Weighted clusters for the SU(3) Heisenberg model on a partly bond-decorated ruby lattice, J = (0.4, 1)

SU(3) spins, each with three colours, sit on the infinite ruby lattice with an extra site on each bond of one kind. Its 2D cell has twelve sites (A1 to A6, B1 to B6), and B2(1,0) is B2 shifted by (1,0) cells. Each cell's 18 bonds form two symmetry classes:
class 1, J₁ = 0.4: A1–A3, A1–A5, A2–A4, A2–A6, A3–A5, A4–A6 (original bonds, making triangles)
class 2, J₂ = 1: A1–B1, A1–B4, A2–B1, A2–B2, A3–B2(1,0), A3–B6, A4–B3, A4–B4(0,−1), A5–B3(1,0), A5–B5, A6–B5, A6–B6(0,−1) (making dodecagons)
H = Σ J Pᵢⱼ counts each bond once. Pᵢⱼ swaps two sites' colours. Bound the ground-state energy per site, e.

Bounds are rounded outwards (lower ones down, upper ones up). Gaps and percentages come from the printed numbers.

Let p₁, p₂ be the means of ⟨P⟩ over each class. Then e = 0.2 p₁ + p₂. The contents of Young diagrams with at most three rows show p₂ ≥ −1 on a bond and p₁ + 2p₂ ≥ −2 on a three-arm star (A1, A3, B1, B4). Multiplying by 0.6 and 0.2 and summing gives e ≥ −1.0000.

Any state bounds e from above. These repeat a unit along the given cell vectors, perhaps with commuting or disjoint gates on top, so that interval arithmetic can evaluate them on the infinite lattice.
optimized unit | repeated by | e ≤
twelve unentangled spins | (1,0) (0,1) | 10⁻⁶
one 9-site and one 3-site cluster | (1,0) (0,1) | −0.5607
one 9-site and one 3-site cluster joined by three 3-site gates | (1,0) (0,1) | −0.6149

For Anderson's cluster bound, spread one cell's total couplings, 2.4 for p₁ and 12 for p₂, over the matching terms in a cluster, to make an operator W. Averaged over its symmetry copies, ⟨W⟩ = 12e in the ground state, so e ≥ λ/12 for its lowest eigenvalue λ. The weights can be tuned, and other terms added with weights that cancel over equivalent places, since neither changes that average. These are five of 38 clusters tried with tuned weights, each the best trade-off of bound and simplicity in its size range, except IV, picked as a weaker contrast:
I, a class-2 bond with three of its four neighbours: A1, B1, A5, B4, A2
II, A1 with its four neighbours and two further sites: A1, A3, A5, B1, B4, A2, A4(0,1)
III, A1 with its four neighbours and four further sites: A1, A3, A5, B1, B4, A2, A4(0,1), B2, B3(0,1)
IV, a class-1 triangle with its six neighbours: A1, A3, A5, B1, B4, B5, B6, B2(1,0), B3(1,0)
V, A1 with its four neighbours and six further sites: A1, A3, A5, B1, B4, B5, B6, A2, A4(0,1), B2, B3(0,1)

The table has certified lower bounds on e, with the number of free weights in brackets. The gap is from a row's best bound to the best trial state's energy, relative to 1.0149, that state's depth below the infinite-temperature energy 0.4.
cluster | sites | bonds by class | equal weights | tuned weights | added pair terms | added three-site terms | gap | seconds
I | 5 | 1+3 | −0.8563 | −0.7979 (2) | none free | none free | 18% | 0.2
II | 7 | 3+4 | −0.8426 | −0.7397 (2) | none free | none free | 12% | 0.3
III | 9 | 3+6 | −0.8840 | −0.7313 (3) | −0.7310 (5) | −0.7288 (9) | 11% | 1
IV | 9 | 3+6 | −0.9452 | none free | none free | none free | 33% | 0.1
V | 11 | 3+8 | −0.8234 | −0.7313 (4) | −0.7274 (10) | not run | 11% | 8
On V, tuned weights close 44% of the gap from −0.8234 and added pair terms 1.9%. The 7 sites of II beat the 9 of IV by 0.2055.

Number the sites of III from 1 to 9. Each row's terms share its weight evenly.
for | terms | equal weight | mean in a ground state of that W | tuned weight
p₁ | 1–2, 1–3 | 1.6 | −0.578 | 2.38
p₁ | 2–3 | 0.8 | −1.000 | 0.02
p₂ | 1–4, 1–5 | 4 | −0.390 | 7.92
p₂ | 4–6, 5–7 | 4 | −0.857 | 3.43
p₂ | 6–8, 7–9 | 4 | −0.974 | 0.65
Equal weights let p₂ be −0.974 on 6–8 but −0.390 on the equivalent 1–4. Tuning gives these two terms the weights 0.33 and 4.0, and both means become −0.717 in a mixture of the tuned W's lowest states. For the Young diagrams [4,3,2], [3,3,3], [5,2,2], [5,3,1], [4,4,1], W's lowest levels are −8.7755, −8.7745, −8.6374, −8.3328, −8.2730, and no other sector goes below the least of them. With these rounded weights, interval Cholesky factorization proves W ≥ −8.7756, so e ≥ −0.7313.

That optimum still tells apart operators that the lattice makes equivalent. Added terms equalize the set below, the best of up to four tried, using one of the two further free weights.
added terms | mean beforehand | weight
P on 4–5 | −0.067 | 0.212
P on 4–8, 5–9 | −0.103 | −0.212
The five earlier weights are now 2.375, 0.025, 7.444, 3.768, 0.788. With this rounding, W ≥ −8.7714, so e ≥ −0.7310, a gain of 0.0003.

The best lower bound is the table's entry for V with added pair terms, whose certificate isn't printed. So −0.7274 ≤ e ≤ −0.6149, which is 0.6149 to 0.7274 below the unentangled state's 0.
uncertified mean | optimum of cluster V | best trial state | difference × coefficient in e
p₁ | −0.0582 | 0.2620 | 0.0640
p₂ | −0.7158 | −0.6674 | 0.0484
The last column adds up to 0.1124, which differs from cluster V's gap of 0.1125 owing to rounding.

Retuning cluster III, without added terms, at other values of J₁ gives these bounds, beside its uncertified means:
J₁ | e ≥ | p₁ | p₂
−0.2 | −0.7891 | 0.57 | −0.73
0 | −0.7395 | 0.29 | −0.74
0.2 | −0.7294 | 0.04 | −0.73
0.6 | −0.7430 | −0.16 | −0.69
0.8 | −0.7633 | −0.24 | −0.67
1.2 | −0.8242 | −0.36 | −0.61
Used as a trial state at another J₁, the original ground state has energy e + (0.5 p₁)(J₁ − 0.4), which can't be below that row's bound. Since e ≤ −0.6149, J₁ = 1.2 gives p₁ ≥ (−0.8242 + 0.6149)/0.4 ≥ −0.524 and J₁ = −0.2 gives p₁ ≤ (−0.7891 + 0.6149)/(−0.3) ≤ 0.581.